A particle in a wavy disc with the harmonics 2 and 6

A hard wall follows (1.5ρ cos t, ρ sin t), with ρ = 1 + 0.2 cos 2t + 0.05 cos 6t. Bound the lowest eigenvalue λ of the continuum −∇² inside.

Bounds, including those on the sums u and v, are rounded outwards (lower ones down, upper ones up). Percentages come from the printed bounds.

The area is 1.531875π, so Faber–Krahn gives λ ≥ 3.775. In polar coordinates, these two sums solve −∇²ψ = k²ψ exactly, for k = 2.16 and 2.37:

u = J₀(2.16r) + 1.2 J₂(2.16r) cos 2θ − 0.92 J₄(2.16r) cos 4θ + 9.7 J₆(2.16r) cos 6θ
v = J₀(2.37r) + 1.2 J₂(2.37r) cos 2θ − 0.8 J₄(2.37r) cos 4θ + 4 J₆(2.37r) cos 6θ

Along the part of the wall that symmetry doesn't repeat, with each term rounded to four decimals and left out if that gives zero:

t | r, θ | u on the wall | v on the wall
0° | 1.875, 0.0° | −0.3934 + 0.4218 − 0.2654 + 0.5051 = 0.2681 | −0.3331 + 0.2833 − 0.2734 + 0.3189 = −0.0043
7.5° | 1.834, 5.0° | −0.3994 + 0.4413 − 0.2380 + 0.3934 = 0.1973 | −0.3526 + 0.3152 − 0.2478 + 0.2499 = −0.0353
15° | 1.727, 10.1° | −0.4007 + 0.4761 − 0.1678 + 0.1656 = 0.0732 | −0.3894 + 0.3831 − 0.1793 + 0.1068 = −0.0788
22.5° | 1.590, 15.4° | −0.3703 + 0.4801 − 0.0847 − 0.0103 = 0.0148 | −0.4020 + 0.4280 − 0.0931 − 0.0067 = −0.0738
30° | 1.462, 21.1° | −0.3086 + 0.4318 − 0.0143 − 0.0857 = 0.0232 | −0.3749 + 0.4122 − 0.0161 − 0.0571 = −0.0359
37.5° | 1.359, 27.1° | −0.2371 + 0.3402 + 0.0358 − 0.0937 = 0.0452 | −0.3253 + 0.3389 + 0.0410 − 0.0632 = −0.0086
45° | 1.275, 33.7° | −0.1656 + 0.2189 + 0.0655 − 0.0645 = 0.0543 | −0.2671 + 0.2245 + 0.0760 − 0.0438 = −0.0104
52.5° | 1.190, 41.0° | −0.0825 + 0.0763 + 0.0715 − 0.0195 = 0.0458 | −0.1931 + 0.0803 + 0.0838 − 0.0133 = −0.0423
60° | 1.088, 49.1° | 0.0283 − 0.0725 + 0.0529 + 0.0121 = 0.0208 | −0.0871 − 0.0783 + 0.0628 + 0.0084 = −0.0942
67.5° | 0.972, 58.1° | 0.1665 − 0.1992 + 0.0226 + 0.0151 = 0.0050 | 0.0532 − 0.2204 + 0.0272 + 0.0105 = −0.1295
75° | 0.861, 68.1° | 0.3056 − 0.2775 − 0.0010 + 0.0051 = 0.0322 | 0.2009 − 0.3133 − 0.0012 + 0.0036 = −0.1100
82.5° | 0.780, 78.8° | 0.4072 − 0.3083 − 0.0119 − 0.0017 = 0.0853 | 0.3122 − 0.3525 − 0.0145 − 0.0012 = −0.0560
90° | 0.750, 90.0° | 0.4440 − 0.3143 − 0.0145 − 0.0035 = 0.1117 | 0.3531 − 0.3608 − 0.0177 − 0.0024 = −0.0278

A fine grid with a bound on the second derivative proves u ≥ 0.0048 and v ≤ −0.0041 on the whole wall. As v(0) = 1, a nodal domain of v lies inside, so λ ≤ 2.37² = 5.6169. If u were negative somewhere inside, that nodal domain would have the level 2.16², and so by Faber–Krahn an area of at least 1.239π. For r ≤ 0.55, |Jₘ(x)| ≤ (x/2)ᵐ/m! gives u ≥ J₀(1.188) − 0.218 > 0. The remaining area 1.229375π is too small. So u is positive, and by Barta λ ≥ 2.16² = 4.6656. Linear programs for the coefficients, which must leave a margin for the gaps in the grid, give:

highest order | lower | upper | gap/upper | time
0 | 1.64 | none found | – | 0.1 s
2 | 4.41 | 5.75 | 23% | 0.3 s
4 | 4.42 | 5.72 | 23% | 0.4 s
8 | 4.86 | 5.27 | 7.8% | 0.7 s
14 | 4.95 | 5.17 | 4.3% | 0.7 s
22 | 4.96 | 5.17 | 4.1% | 1.1 s
34 | 4.96 | 5.17 | 4.1% | 1.8 s

The best lower bound, 4.96, beats Faber–Krahn by 31%.